Magnetization steps of spins 3/2 on an 8-site fragment of the face-centred cubic lattice

All 8 sites have spin s = 3/2. H = Σ J Sᵢ·Sⱼ over 14 bonds:
J = 1 on 1–3, 1–4, 1–5, 1–6, 1–7, 2–4, 2–6, 3–7, 4–6, 4–7, 4–8, 5–6, 6–7, 7–8
Bound the lowest energy E(S) of each total spin. With M the total Sᶻ, which M are provably the ground state's in H − hM?

Bounds on E(S) are rounded outwards (lower ones down, upper ones up), and the largest ε is rounded up. Gaps, steps and percentages come from the printed numbers.

The polarized state has E(12) = 14×2.25 = 31.5. A magnon Σ uᵢS⁻ᵢ lowers this by ε if εuᵢ = Σⱼ J sⱼ(uᵢ − uⱼ). Here Σⱼ J sⱼ is 7.5 on {1,4,6,7} and 3 on {2,3,5,8}, which leads to ε(ε − 3)(ε − 6)(ε − 9)(ε² − 12ε + 45/2)² = 0. The largest ε is the top root of ε² − 12ε + 45/2, just under 9.6743 (2-fold). With each spin split into 2s spins 1/2, magnons are bosons whose hard cores and SᶻSᶻ repulsion (J > 0) only raise the energy, so E(12 − k) ≥ 31.5 − 9.6743k, and ε is the saturation field.

For S = 6, split H − 5.65M into solvable pieces, whose minima add up to a lower bound. S(A) sums the spins on the sites A, and a ⊗ b → c gives the sizes of two spins and of their sum. M′ is a piece's own M:
  0.3 S₁·S₄ − 0.3M′ is least at 3/2 ⊗ 3/2 → 0: 0.3×(−3.75) − 0.3×0 = −1.125; likewise S₆·S₇
  0.7 S₁·S(3,5) − 2.45M′ is least at 3/2 ⊗ 3 → 5/2: 0.7×(−3.5) − 2.45×(5/2) = −8.575; likewise S₄·S(2,8), S₆·S(2,5) and S₇·S(3,8)
  0.15 S(1,3,7)² − 0.75M′ is least at spin 3/2: 0.15×3.75 − 0.75×(3/2) = −0.5625; likewise S(1,5,6)², S(2,4,6)² and S(4,7,8)²
  0.35 S(1,4,6,7)² − 1.4M′ is least at spin 1: 0.35×2 − 1.4×1 = −0.7
Bonds in several pieces get their full J: 0.7 + 0.3 = 1 on 1–3, 1–4, 1–6 (and bonds equivalent by symmetry). The pieces' fields total 2.45 + 1.4 + 2×0.75 + 0.3 = 5.65 on 1, 4, 6, 7; 2×2.45 + 0.75 = 5.65 on 2, 3, 5, 8. Subtract the squares' s(s+1) terms, 12. The sum is −2×1.125 − 4×8.575 − 4×0.5625 − 0.7 − 12 = −51.5, so at M = S, E(S) ≥ −51.5 + 5.65S.

A moment bound minimizes ⟨H⟩ requiring only ⟨O†O⟩ ≥ 0 for spin polynomials O of a given degree (at degree 3, scalars and vectors on connected sites), and that S² acts as S(S+1) in the moments used. From degree 2 it also uses two facts about a sector's lowest state: ⟨[H, Sᵢ·Sⱼ×Sₖ]⟩ = 0, and ⟨[O, [H, O]]⟩ ≥ 0 for O = Σ c Sᵢ·Sⱼ. At S = 6 the sizes are 6 (<0.1 s), 71 (<0.1 s) and 368 (0.4 s) moments. Certified bounds on E(S), with the pieces retuned for each S:
S | multiplets | magnons ≥ | pieces ≥ | degree 1 ≥ | degree 2 ≥ | degree 3 ≥ | trial ≤
11 | 7 | 21.825 | 21.000 | 10.596 | 21.721 | 21.825 | 21.826
10 | 28 | 12.151 | 11.500 | 2.639 | 12.946 | 13.068 | 13.071
9 | 84 | 2.477 | 2.625 | −4.318 | 5.174 | 5.359 | 5.431
8 | 202 | −7.198 | −5.000 | −10.285 | −1.599 | −1.344 | −1.308
7 | 406 | −16.872 | −11.650 | −15.280 | −7.374 | −7.046 | −6.908
6 | 700 | −26.546 | −17.600 | −19.333 | −12.153 | −11.747 | −11.644
5 | 1044 | −36.221 | −22.438 | −22.501 | −15.915 | −15.448 | −15.204
4 | 1351 | −45.895 | −25.786 | −24.868 | −18.668 | −18.190 | −17.957
3 | 1505 | −55.569 | −27.500 | −26.555 | −20.534 | −20.072 | −19.735
2 | 1400 | −65.243 | −27.500 | −27.690 | −21.671 | −21.247 | −20.949
1 | 1000 | −74.918 | −27.500 | −28.385 | −22.246 | −21.889 | −21.666
0 | 364 | −84.592 | −27.500 | −28.714 | −22.457 | −22.137 | −22.125

Relative to the spectrum's width, about 31.5 + 22.125 = 53.625, the worst gaps to the trial energies are 116% for magnons (at S = 0), 15% for pieces (at S = 4), 21% for degree 1 (at S = 11), 1.5% for degree 2 (at S = 3) and 0.63% for degree 3 (at S = 3).

M = S is lowest wherever its trial energy − hS is below the lower bound − hS′ of every other spin S′. That proves these steps below saturation:
  M = 0 between h = 0 and −21.889 + 22.125 = 0.236
  M = 3 between h = −19.735 + 21.247 = 1.512 and −18.19 + 19.735 = 1.545
  M = 4 between h = −17.957 + 20.072 = 2.115 and −15.448 + 17.957 = 2.509
  M = 5 between h = −15.204 + 18.19 = 2.986 and −11.747 + 15.204 = 3.457
  M = 6 between h = −11.644 + 15.448 = 3.804 and −7.046 + 11.644 = 4.598
  M = 7 between h = −6.908 + 11.747 = 4.839 and −1.344 + 6.908 = 5.564
  M = 8 between h = −1.308 + 7.046 = 5.738 and 5.359 + 1.308 = 6.667
  M = 9 between h = 5.431 + 1.344 = 6.775 and 13.068 − 5.431 = 7.637
  M = 10 between h = 13.071 − 5.359 = 7.712 and 21.825 − 13.071 = 8.754
  M = 11 between h = 21.826 − 13.068 = 8.758 and 31.5 − 21.826 = 9.674
The widest of these, at 5/6 of the full M, spans 11% of the saturation field. The table leaves M = 1 and 2 undecided.